One proton and three neutrons in the 0f7/2 shell with pairing and a hexadecapole force: bounds on the lowest I = 3, T = 1 level

One proton and three neutrons occupy one j = 7/2 orbit, a finite basis of 16 states, as in the simplest model of ⁴⁴Sc on a ⁴⁰Ca core. In MeV,
H = −1.5 n₀ − 0.37 n₁ + 0.33 n₂ + 0.44 n₃ − 0.11 n₄ − 0.45 n₅ + 0.33 n₆ − 0.07 n₇,
where n_J counts the pairs of angular momentum J = 0, …, 7 (isospin 1 for even J, 0 for odd). The pair energies are those of a hexadecapole–hexadecapole attraction, rounded, with a further 0.5 MeV of attraction for J = 0. Bound E, the lowest of the five levels with total spin I = 3 and isospin T = 1.

Bounds are rounded outwards (lower ones down, upper ones up). Gaps and percentages come from the printed numbers.

⟨H⟩ depends only on the mean n_J ≥ 0, so minimizing it under any conditions that every state obeys bounds E from below. There are 4·3/2 = 6 pairs, so E ≥ 6·(−1.5) = −9. Written as a sum over pairs, T² fixes Y = n₀ + n₂ + n₄ + n₆ at T(T + 1)/2 + 3·4·2/8 = 4. Likewise I² fixes X = 2 n₁ + 6 n₂ + 12 n₃ + 20 n₄ + 30 n₅ + 42 n₆ + 56 n₇ at I(I + 1) + 4·2·j(j + 1) = 12 + 126 = 138. These sum rules give −5.01, at n₀ = 71/21, n₆ = 13/21 and n₇ = 2.

The square of the rank-k multipole operator (k = 2, …, 7) can't be negative. Recoupled into pairs, it is G_k = 4 + 2 Σ R_k(J) n_J ≥ 0, with R_k(J) = −8(−1)^J{7/2 7/2 J; 7/2 7/2 k} (a 6j symbol). The isovector one (k ≥ 1) is G′_k = 12 + 2 (Σ_(J even) − 3 Σ_(J odd)) R_k(J) n_J ≥ 0. The SO(5) quasi-spin Casimir gives n₀ = [(4 − v)(18 − v)/4 + t(t + 1) − 2]/8 at seniority v and reduced isospin t. State counting allows (v, t) = (2, 0) and (4, 1), with n₀ = 3/4 and 0, so n₀ ≤ 3/4.

Of these 14 inequalities the minimum violates five. Each step imposes the violated one that raises the bound most. Only the closest runners-up are named.
1. Imposing n₀ ≤ 3/4 gives E ≥ −2.20, at n₀ = 3/4, n₄ = 13/4, n₅ = 3/2 and n₇ = 1/2. In its place, G₇ (which was −2.8) would give −3.64, G₅ (which was −2.8) would give −3.81 and G₃ (which was −2.6) would give −4.46.
Now all 14 hold. The linear program's multipliers give a certificate, in which no term after the first is negative in this sector. Using Σ n_J = 6,
H = −877/400 + (159/325) n₁ + (419/650) n₂ + (1499/1300) n₃ + (77/650) n₆ + (1427/1300) (3/4 − n₀) + (158/325) (Y − 4) + (19/1300) (X − 138) ≥ −877/400.
Leaving out one group at a time, the linear program falls to −3.40 without seniority, and can spare the G′_k, the even-rank G_k or the odd-rank G_k.

Trial states in this sector bound E from above. One of greatest G₂, with n_J ≈ 0.37, 0.41, 1.74, 0.45, 0.83, 0.15, 1.06, 0.99, gives E ≤ 0.20. The best I = 3, T = 1 vector in 33 determinants (20 ms), with n_J ≈ 0.57, 0.17, 0.52, 0.59, 1.70, 1.02, 1.21, 0.22, gives E ≤ −0.75. The best vector's excess of 1.45 MeV over −2.20 comes from the certificate's terms (multiplier times value in the unrounded state), led by (1499/1300)·0.588 for n₃ (47%), (419/650)·0.523 for n₂ (23%), (1427/1300)·0.178 for (3/4 − n₀) (13%), (77/650)·1.21 for n₆ (10%) and (159/325)·0.173 for n₁ (6%). The other 1% is rounding.

For O of the form a†a†a† (T1) or a†a†a (T2), the three-body terms of O†O + OO† ≥ 0 cancel, which leaves 37 matrix conditions on the n_J, of size ≤ 8. Step 1 violates four, above all T2 at rank 11/2 and isospin 1/2. That one implies −52 n₀ + 65 n₁ + 145 n₂ + 51 n₃ − 34 n₄ + 53 n₅ + 24 n₆ + 59 n₇ ≥ 0, where step 1 has −41, and this cut alone gives −2.10. With all 37, a minimum (uncertified) has n_J ≈ 0.75, 0.00, 0.18, 0.00, 2.82, 1.62, 0.25, 0.38.
conditions | E ≥ | gap | time
sum rules | −5.01 | 418% | <1 ms
linear program | −2.20 | 142% | 2 ms
+ T1 | −2.20 | 142% | 30 ms
+ T2 | −2.05 | 127% | 70 ms
Gaps to the upper bound are shares of the 1.02 MeV of binding below 0.27, the mean energy of all T = 1 states. So −2.05 ≤ E ≤ −0.75 MeV, with the lower bound from the T2 row, whose own certificate isn't printed.

Nearby spins have these numbers of levels, two lower bounds and upper bound.
I | levels | linear program | + T1, T2 | E ≤
1 | 3 | −2.34 | −2.15 | −1.21
2 | 3 | −2.56 | −2.41 | −1.52
3 | 5 | −2.20 | −2.05 | −0.75
4 | 4 | −2.35 | −2.24 | −1.44
5 | 5 | −1.93 | −1.85 | −1.01
6 | 4 | −1.98 | −1.92 | −1.30
7 | 4 | −1.51 | −1.43 | −0.92
8 | 2 | −0.46 | −0.39 | −0.09
The lowest T = 1 level lies at or below −1.52. Run on all 11 possible spins, listed or not, the linear program leaves I ≤ 6 for it, the least bound among the rest being −1.51 at I = 7. Adding T1 and T2 excludes no more.